Frustrating spins 1/2 on a 12-site fragment of the face-centred cubic lattice

All 12 sites have spin s = 1/2. H = Σ J Sᵢ·Sⱼ over 21 bonds:
J = 3 on 2–3, 2–6, 5–6, 5–9, 8–12, 11–12
J = 1 on 1–2, 2–8, 4–5, 5–11, 7–12, 10–12
J = x on 2–5, 3–6, 3–8, 6–8, 6–9, 6–11, 7–10, 8–11, 9–11
As x rises from 0, bound the first point x* at which the ground state's total spin changes.

Bounds are rounded outwards (lower ones down, upper ones up), and the intercepts and slopes of the states' lines are rounded up. Percentages come from the printed bounds.

Write H = A + xB. For x ≤ 0, Lieb–Mattis applies to the sublattices {1,3,4,6…11} and {2,5,12}, of spins 9×1/2 = 9/2 and 3×1/2 = 3/2, so S = 3. Let E be the lowest energy with S = 3, and F that of the other 6 sectors. Certified diagonalization (<0.1 s) gives, at x = 0:
S | multiplets | energy ≥ | slope ⟨B⟩ ≤
0 | 132 | −9.146 | 0.657
1 | 297 | −9.285 | 1.209
2 | 275 | −9.438 | 1.512
3 | 154 | −9.595 | 1.752
4 | 54 | −5.455 | 1.759
5 | 11 | −0.112 | 1.990
6 | 1 | 5.999 | 2.251

Split B into solvable pieces, with S(…) summing spins:
  0.5 S(3,6,8)² ≥ 0.5×(1/2)×(3/2) = 0.375; likewise S(6,9,11)²
  S₂·S₅ ≥ −(1/2)×(1/2 + 1) = −0.75
  S₇·S₁₀ ≥ −(1/2)×(1/2 + 1) = −0.75
  S₈·S₁₁ ≥ −(1/2)×(1/2 + 1) = −0.75
Subtract the squares' s(s+1) terms, 3×0.75 = 2.25. So B ≥ 2×0.375 − 0.75 − 0.75 − 0.75 − 2.25 = −3.75. By Weyl, F ≥ −9.438 − 3.75x while E's state at x = 0 gives E ≤ −9.594 + 1.752x, so x* ≥ 0.156/5.502 ≥ 0.0283.

E and F are concave, so they lie above their chords and below their states' lines ⟨A⟩ + x⟨B⟩. The spin holds while one of E's lines is under F's chords, and has changed once one of F's lines is under E's chords. A coarse scan first finds the spin changed at x = 0.5, so start there.
x = 0.5: E ≥ −8.755 with line −9.553 + 1.598x, and F ≥ −9.21 (S = 1) with line −8.716 − 0.984x.
  −9.594 + 1.752x minus F's chord is −0.156 at 0 and 0.492 at 0.5, so x* ≥ 0.5×0.156/0.648 ≥ 0.12.
  −8.716 − 0.984x minus E's chord is 0.879 at 0 and −0.453 at 0.5, so x* ≤ 0.5×0.879/1.332 ≤ 0.33.
x = 0.2: E ≥ −9.25 with line −9.588 + 1.698x, and F ≥ −9.162 (S = 2) with line −9.402 + 1.207x.
  [0, 0.2] is safe: at worst, at 0.2, −9.248 < −9.162.
  −9.588 + 1.698x minus F's chord is −0.0864 at 0.2 and 0.471 at 0.5, so x* ≥ 0.2 + 0.3×0.0864/0.5574 ≥ 0.246.
  −8.716 − 0.984x minus E's chord is 0.3372 at 0.2 and −0.453 at 0.5, so x* ≤ 0.2 + 0.3×0.3372/0.7902 ≤ 0.329.
x = 0.35: E ≥ −8.998 with line −9.575 + 1.651x, and F ≥ −9.073 (S = 1) with line −8.783 − 0.823x.
  −9.575 + 1.651x minus F's chord is −0.0828 at 0.2 and 0.07585 at 0.35, so x* ≥ 0.2 + 0.15×0.0828/0.15865 ≥ 0.278.
  −8.783 − 0.823x minus E's chord is 0.3024 at 0.2 and −0.07305 at 0.35, so x* ≤ 0.2 + 0.15×0.3024/0.37545 ≤ 0.321.
x = 0.3: E ≥ −9.081 with line −9.58 + 1.667x, and F ≥ −9.088 (S = 2) with line −9.267 + 0.603x.
  −9.58 + 1.667x minus F's chord is −0.0846 at 0.2 and 0.0081 at 0.3, so x* ≥ 0.2 + 0.1×0.0846/0.0927 ≥ 0.2912.
  −9.267 + 0.603x minus E's chord is 0.1036 at 0.2 and −0.0051 at 0.3, so x* ≤ 0.2 + 0.1×0.1036/0.1087 ≤ 0.2954.
x = 0.293: E ≥ −9.0926 with line −9.5814 + 1.6686x, and F ≥ −9.0914 (S = 2) with line −9.2685 + 0.6047x.
  [0.2, 0.293] is safe: at worst, at 0.293, −9.0925 < −9.0914.
  −9.5814 + 1.6686x minus F's chord is −0.0011002 at 0.293 and 0.00718 at 0.3, so x* ≥ 0.293 + 0.007×0.0011002/0.0082802 ≥ 0.2939.
  −9.2685 + 0.6047x minus E's chord is 0.0012771 at 0.293 and −0.00609 at 0.3, so x* ≤ 0.293 + 0.007×0.0012771/0.0073671 ≤ 0.2943.

So 0.2939 ≤ x* ≤ 0.2943. The width is 0.14% of the lower end, and Weyl's bound reached 9.6% of that end. To first order in x, S = 0 would cross at (−9.146 + 9.595)/(1.752 − 0.657) ≈ 0.410. Classical spins start to cant near 0.429. Further diagonalization finds a ground state with S = 2 at x = 0.295; S = 1 at x = 0.5, 1 and 1.5; S = 0 at x = 2, 3, 5 and 10.